Proving the ground-state spin of a linear bridge between formally t₂g⁴ and t₂g⁵ ions as the crystal field varies

The cluster has eight orbitals and 13 electrons, with model parameters in eV:
- ions A and B: orbitals xz, yz and xy at ε = −10; U = 4, J = 0.8
- ligand L: orbitals x and y at ε = −6; U = 3, J = 0.6
Each atom has Σ εᵢnᵢ + U Σ nᵢ↑nᵢ↓, plus Kanamori's (U − 5J/2)nᵢnⱼ − 2J Sᵢ·Sⱼ + J(c†ᵢ↑c†ᵢ↓cⱼ↓cⱼ↑ + h.c.) for each pair of its orbitals. The hopping −t Σσ (c†ᵢσ cⱼσ + h.c.) has t = 0.9 for A(xz)–L(x), A(yz)–L(y), B(xz)–L(x) and B(yz)–L(y).

Let H(λ) be this Hamiltonian with λ eV added to the levels of A(xy) and B(xy). E(S) is the finite model's lowest energy with 13 electrons and total spin S. Which spin is lowest at each point of 0 ≤ λ ≤ 5?

Lower bounds are rounded down, intervals where the spin is proved are rounded inwards, and those that contain a crossing outwards. Percentages come from the printed intervals.

Values on a grid prove nothing in between, but each E is a minimum of functions linear in λ, and so is concave. It therefore lies above the chord through any two lower bounds, between their points, and below the straight line ⟨H(λ)⟩ of any one trial state, whose slope is that state's occupation of the raised orbitals. The lower bounds below come from verified Cholesky factorizations (the numbers of multiplets are 168 for S = 1/2 and 56 for S = 3/2; 0.3 s in all), and the lines from the lowest state at each point, rounded upwards.

λ | E(1/2) ≥ | line above E(1/2) | E(3/2) ≥ | line above E(3/2)
0 | −66.3205 | −66.3204 + 3.9979λ | −66.1729 | −66.1728 + 4.0001λ
0.25 | −65.3212 | −66.3203 + 3.9972λ | −65.2937 | −66.0436 + 3.0001λ
0.285 | −65.1813 | −66.3203 + 3.997λ | −65.1887 | −66.0436 + 3.0001λ
0.5 | −64.3924 | −65.8923 + 3.0001λ | −64.5437 | −66.0436 + 3.0001λ
1 | −63.3873 | −65.3872 + 2.0001λ | −63.4885 | −65.4884 + 2.0001λ
2 | −61.3873 | −65.3872 + 2.0001λ | −61.4885 | −65.4884 + 2.0001λ
3 | −59.3873 | −65.3872 + 2.0001λ | −59.4885 | −65.4884 + 2.0001λ
3.2 | −58.9873 | −65.3872 + 2.0001λ | −59.0885 | −65.4884 + 2.0001λ
3.32 | −58.8565 | −62.3473 + 1.0515λ | −58.8485 | −65.4884 + 2.0001λ
5 | −57.1195 | −62.2326 + 1.0227λ | −55.4885 | −65.4884 + 2.0001λ

The lines above E(1/2) from λ = 3.32 and 5 meet at λ ≈ 3.98264, at a height of −58.1596. The rival chord, under E(3/2), is at −57.5232 there and clears both ends too, so S = 1/2 on that whole interval. Between λ = 3.32 and 3.2, the chord under E(3/2) minus the line −62.3473 + 1.0515λ above E(1/2) goes from 0.00782 to −0.1060, which gives S = 1/2 from 3.32 down to 3.3118. Between λ = 3.2 and 3.32, the chord under E(1/2) minus the line −65.4884 + 2.0001λ above E(3/2) goes from 0.10078 to −0.008432, which gives S = 3/2 from 3.2 up to 3.3107. The points were chosen one at a time, each near the middle of a long stretch that was still open. Using every interval's chords and the lines from its two ends, they decide this much:

point added | proved | share of the range left open
0 and 5 | S = 1/2 on (0, 0.07) and (3.54, 5) | 69%
2 | S = 1/2 on (0, 0.08) and (3.34, 5); S = 3/2 on (1.79, 2.17) | 58%
1 | S = 1/2 on (0, 0.11) and (3.34, 5); S = 3/2 on (0.9, 2.17) | 39%
3 | S = 1/2 on (0, 0.11) and (3.34, 5); S = 3/2 on (0.9, 3.11) | 20%
0.5 | S = 1/2 on (0, 0.19) and (3.34, 5); S = 3/2 on (0.33, 3.11) | 7.4%
3.2 | S = 1/2 on (0, 0.19) and (3.34, 5); S = 3/2 on (0.33, 3.3) | 3.6%
0.25 | S = 1/2 on (0, 0.277) and (3.332, 5); S = 3/2 on (0.289, 3.304) | 0.80%
3.32 | S = 1/2 on (0, 0.277) and (3.312, 5); S = 3/2 on (0.289, 3.31) | 0.28%
0.285 | S = 1/2 on (0, 0.2774) and (3.3118, 5); S = 3/2 on (0.2778, 3.3107) | 0.030%

The doublet and the quartet cross somewhere in 0.2774 ≤ λ ≤ 0.2778. At λ = 0.285 their lines' slopes are 3.997 and 3.0001, so raising λ favours the quartet. The quartet and the doublet cross somewhere in 3.3107 ≤ λ ≤ 3.3118. At λ = 3.32 their lines' slopes are 2.0001 and 1.0515, so raising λ favours the doublet.